Inner projections for two particles on a sphere around a magnetic monopole, with van der Waals repulsion

Two charged particles on a sphere that is pierced evenly by two flux quanta have H = ½(π₁² + π₂²) + V, with V = 20/r⁶ along the chord r, for unit radius. The π are kinetic momenta, every Landau level is kept, and there is no Zeeman term. E is the second level with total angular momentum 0, whose states are spatially symmetric.

Bounds are rounded outwards (lower ones down, upper ones up). Gaps come from the printed numbers.

Write the state as f(r) times the free state in the lowest Landau level. On f, H = 1 + K + V, and means ⟨…⟩ have the weight r⁵ on [0, 2]. Here Krᵏ = ¼k(k + 6) rᵏ − k(k + 4) rᵏ⁻², so Kr = −5/r + (7/4)r, Kr² = −12 + 4r² and Kr³ = −21r + (27/4)r³. Its levels are 0, 4, 10, 18, … ⟨Krᵏ⟩ = 0 and ⟨r⟩ = 12/7 give ⟨r⁻¹⟩ = 3/5, ⟨r²⟩ = 3, ⟨r³⟩ = 16/3, ⟨r⁴⟩ = 48/5, ⟨r⁵⟩ = 192/11, ⟨r⁶⟩ = 32, ⟨r⁷⟩ = 768/13, ⟨r⁸⟩ = 768/7, ⟨r⁹⟩ = 1024/5, ⟨r¹⁰⟩ = 384, ⟨r¹¹⟩ = 12288/17 and ⟨r¹²⟩ = 4096/3.

Schwarz's inequality gives V ≥ |g⟩⟨g|/⟨g²/V⟩ for any g. Choosing g = (K − ε)f makes this weaker repulsion solvable: it lifts as many of K's levels above ε as the quadratic form G = ⟨fg⟩ + ⟨g²/V⟩ has negative directions. Try f = 1 − (1/3)r², with Kf = 4 − (4/3)r² and 1/V = r⁶/20:
⟨f²⟩ = ⟨1 − (2/3)r² + (1/9)r⁴⟩ = 1 − 2 + 16/15 = 1/15
⟨r⁶f²⟩ = ⟨r⁶ − (2/3)r⁸ + (1/9)r¹⁰⟩ = 32 − 512/7 + 128/3 = 32/21.
So G = (8/105)(ε − 4)² − (1/15)(ε − 4), negative from 4.000 to 4.875. Hence E − 1 ≥ 4.875.

At ε = 7.229, one of two levels must be lifted:
f = 1 + 7.634r − 17.74r² + 7.261r³
g = −38.17/r + 205.651 − 194.307686r + 57.28246r² − 3.478019r³
⟨fg⟩ ≈ −8.31498
⟨g²/V⟩ ≈ 8.31242.
G ≈ −0.00256 < 0, so E − 1 ≥ 7.229. Bazley's projection on 2, 3, 4, 8 and 16 of K's eigenfunctions gives 5.687, 7.157, 7.239, 7.27177 and 7.2722683.

Building f from the first n of 1, r, r², …, with Rayleigh–Ritz in r, r², r³, …, encloses E − 1. Gaps are relative to V's shift of this level, about 3.27.
n | lower | upper | gap | time
3 | 6.75 | 7.74 | 30% | 20 ms
4 | 7.22 | 7.35 | 4.0% | 20 ms
6 | 7.266 | 7.285 | 0.58% | 30 ms
8 | 7.2718 | 7.2740 | 0.067% | 40 ms
12 | 7.272247 | 7.272298 | 0.0016% | 60 ms
16 | 7.2722725 | 7.2722749 | 7.3×10⁻⁵% | 0.12 s
24 | 7.2722729816 | 7.2722729869 | 1.6×10⁻⁷% | 0.26 s
So 8.2722729816 ≤ E ≤ 8.2722729869.